Spin-3/2 Ising model on the star lattice, with J₁, J₂, h and D

The infinite star lattice has sites (0,−5), (−5,0), (5,0), (3,1), (1,3), (0,5), repeated with periods (4,4) and (−4,8), with metric R² = x² + xy + y². Each site has a doubled spin S = ±1 or ±3, and H = Σ J SᵢSⱼ + Σ D Sᵢ² − Σ h Sᵢ, counting each pair once, with couplings labelled by symmetry class.

class | R² | example | pairs per site
1 | 3 | (5,0) to (3,1) | 1
2 | 4 | (3,1) to (1,3) | 1/2

Bound the ground-state energy per site, E₀, for (J₁, J₂, h, D) = (3, −2, 1, 1), (4, 1, 10, 1), (3, 2, 15, 2) and (6, 5, 19, 4).

With spatial averages M = ⟨S⟩, Q = ⟨S²⟩ and C = ⟨SᵢSⱼ⟩, the energy per site is E = J₁C₁ + (1/2)J₂C₂ − hM + DQ. An inequality that holds in every state of a small cluster can be averaged over all the cluster's symmetry images. That makes it a linear constraint on these moments in any configuration, periodic or not. Below, a, b, c, … are the values on a cluster's sites, in order, and brackets give the classes of their pairs. Each step adds a constraint that the last optimum violates, and minimizes E again. The steps were picked from a wider search, with the final certificate known.

For (3, −2, 1, 1), E = −M + Q + 3C₁ − C₂. Term by term, E ≥ −38 at the moments (M, Q, C₁, C₂) = (3, 1, −9, 9).
On the site a (3,1), ⟨(a−2)²⟩ = 4 − 4M + Q ≥ 1, as the sum is odd, so L₁ = 3 − 4M + Q ≥ 0. It was −8 at the last optimum; now linear programming gives E ≥ −36 at (1, 1, −9, 9).
On (3,1), (1,3) [in class 2], (a−b+1)² ≥ 1 gives L₂ = Q − C₂ ≥ 0. It was −8; now E ≥ −30 at (3, 9, −9, 9).
On (5,0), (3,1) [in class 1], (a+b−1)² ≥ 1 gives L₃ = −2M + Q + C₁ ≥ 0. It was −6; now E ≥ −27 at (0, 9, −9, 9).
On the equilateral triangle a (4,−1), b (5,0), c (3,1) [all pairs in class 1], (a+b+c)² ≥ 1 gives L₄ = −1 + 3Q + 6C₁ ≥ 0. It was −28; now E ≥ −46/3 at (7/3, 9, −13/3, 9).
On the sites of L₃, −3a − 3b + ab ≥ −9 in all 4² states, so L₅ = 9 − 6M + C₁ ≥ 0. It was −28/3; now E ≥ −124/9 at (7/9, 9, −13/3, 9).
On the sites of L₄, (a+b+c−2)² ≥ 1 gives L₆ = 1 − 4M + Q + 2C₁ ≥ 0. It was −16/9; now E ≥ −40/3 at (1/3, 9, −13/3, 9).
On the sites of L₄, ab + ac + bc ≥ −9 in all 4³ states, so L₇ = 3 + C₁ ≥ 0. It was −4/3; now E ≥ −10 at (1, 9, −3, 9).
The certificate is E + 10 = L₂ + (1/4)L₆ + (5/2)L₇ + (1/4)(9 − Q), in which no term is negative. From above, a search of periodic cells suggests S = −3 where x + y ≡ 0 mod 2; otherwise S = +3 (6-site cell). Per cell SᵢSⱼ sums to −18 over 6 and 27 over 3 pairs, which matches the optimum, so E₀ = −10.
Relative to the ordering energy (a uniformly random configuration’s energy minus this one’s), 5 + 10 = 15, the gap went 187%, 173%, 133%, 113%, 36%, 25%, 22%, 0, and dropping one constraint reopens it to 13% (L₂) or 22% (L₇). Dropping just L₆ costs nothing. For general couplings the multipliers are −J₂/2 on L₂, h/4 on L₆, (2J₁ − h)/2 on L₇ and (h − 2J₂ − 4D)/4 on (9 − Q). Varying J₂ alone, the proof holds for J₂ ≤ −3/2. Above −3/2 the structure is beaten by S = −3 where 4x − y ≡ 4, 8 mod 12; S = +3 for 5, 7; otherwise S = +1 (6-site cell), with moments (1/3, 19/3, −3, 19/3).

For (4, 1, 10, 1), E = −10M + Q + 4C₁ + (1/2)C₂. With L₁ to L₇, E ≥ −35/2 at (1, 9, −3, −9).
On the sites of L₂, (a+b−3)² ≥ 1 gives L₈ = 4 − 6M + Q + C₂ ≥ 0. It was −2; now E ≥ −33/2 at (1, 9, −3, −7).
On the sites of L₂, −3a − 3b + ab ≥ −9 in all 4² states, so L₉ = 9 − 6M + C₂ ≥ 0. It was −4; now E ≥ −29/2 at (1, 9, −3, −3).
The certificate is E + 29/2 = (1/2)L₅ + L₆ + (3/2)L₇ + (1/2)L₉. Take S = −3 where x ≡ 3 mod 4; otherwise S = +3 (6-site cell). Per cell SᵢSⱼ sums to −18 over 6 and −9 over 3 pairs, which matches the optimum, so E₀ = −29/2.
Relative to the ordering energy, 5 + 29/2 = 39/2, the gap went 15%, 10%, 0, and dropping one constraint reopens it to 14% (L₆), 3.4% (L₇) or 10% (L₉). Dropping just L₅ costs nothing. For general couplings the multipliers are (h − 3J₂ − 4D)/6 on L₅, D on L₆, (6J₁ + 3J₂ − h − 8D)/6 on L₇ and J₂/2 on L₉. Varying h alone, the proof holds for 7 ≤ h ≤ 19. Below 7 the structure is beaten by S = +1 where 4x − y ≡ 7 mod 12; S = −3 for 1, 8; otherwise S = +3 (6-site cell), with moments (2/3, 23/3, −3, −5).

For (3, 2, 15, 2), E = −15M + 2Q + 3C₁ + C₂. With L₁ to L₉, E ≥ −25/2 at (3/2, 5, 0, 0).
On the sites of L₄, (a+b+c−4)² ≥ 1 gives L₁₀ = 5 − 8M + Q + 2C₁ ≥ 0. It was −2; now E ≥ −11 at (1, 5, −1, −3).
On a (4,−1), b (5,0), c (7,0), d (3,1), e (1,3), add these lines, whose means follow the arrows:
  −4a − 8(c + e) − 15(b + d) → −50M
  3(b² + d²) + c² + e² → 8Q
  3bd + 2(ab + ad) → 7C₁
  4(bc + de) → 8C₂
Over 4⁵ states the least sum is −39, so L₁₁ = 39 − 50M + 8Q + 7C₁ + 8C₂ ≥ 0. It was −2; now E ≥ −97/9 at (1, 49/9, −11/9, −3).
The certificate is E + 97/9 = (1/36)L₆ + (1/9)L₉ + (13/12)L₁₀ + (1/9)L₁₁. Take S = −3 where 4x − y ≡ 7 mod 12; S = −1 for 11; S = +1 for 8; otherwise S = +3 (6-site cell). Per cell SᵢSⱼ sums to −10 over 6 and −9 over 3 pairs, and the moments are (1, 19/3, −5/3, −3), so −97/9 ≤ E₀ ≤ −31/3. The gap, (1/9)·4 = 4/9, comes from L₁₁ = 4. The search did not close it.
Relative to the ordering energy, 10 + 31/3 = 61/3, the gap went 11%, 3.3%, 2.2%, and dropping one constraint widens it to 2.3% (L₆), 3.3% (L₉), 11% (L₁₀) or 3.3% (L₁₁).

For (6, 5, 19, 4), E = −19M + 4Q + 6C₁ + (5/2)C₂. With L₁ to L₁₁, E ≥ −61/4 at (1/3, 19/3, −3, −13/2).
On the sites of L₂, (a+b−1)² ≥ 1 gives L₁₂ = −2M + Q + C₂ ≥ 0. It was −5/6; now E ≥ −29/2 at (1/2, 7, −3, −6).
On a cluster of 5 sites, optimized weights (not listed), checked on all 4⁵ states, give L₁₃ = 87 − 94M + 18Q + 25C₁ + 16C₂ ≥ 0. It was −5; now E ≥ −83/6 at (2/3, 19/3, −7/3, −5).
The certificate is E + 83/6 = (4/3)L₆ + (1/10)L₉ + (4/15)L₁₂ + (2/15)L₁₃. Take S = −3 where x − y ≡ 4 mod 6; S = −1 for 5; otherwise S = +3 (6-site cell). Per cell SᵢSⱼ sums to −14 over 6 and −15 over 3 pairs, which matches the optimum, so E₀ = −83/6.
Relative to the ordering energy, 20 + 83/6 = 203/6, the gap went 4.2%, 2.0%, 0, and dropping one constraint reopens it to 4.8% (L₆), 0.99% (L₁₂) or 2.0% (L₁₃). Dropping just L₉ costs nothing. As M = 2/3 − (5/12)L₆ − (7/20)L₉ − (11/60)L₁₂ + (1/30)L₁₃, any configuration within ε of E₀ has 2/3 − (7/2)ε ≤ M ≤ 2/3 + (1/4)ε.

The searches whose results were kept took 0.3 s.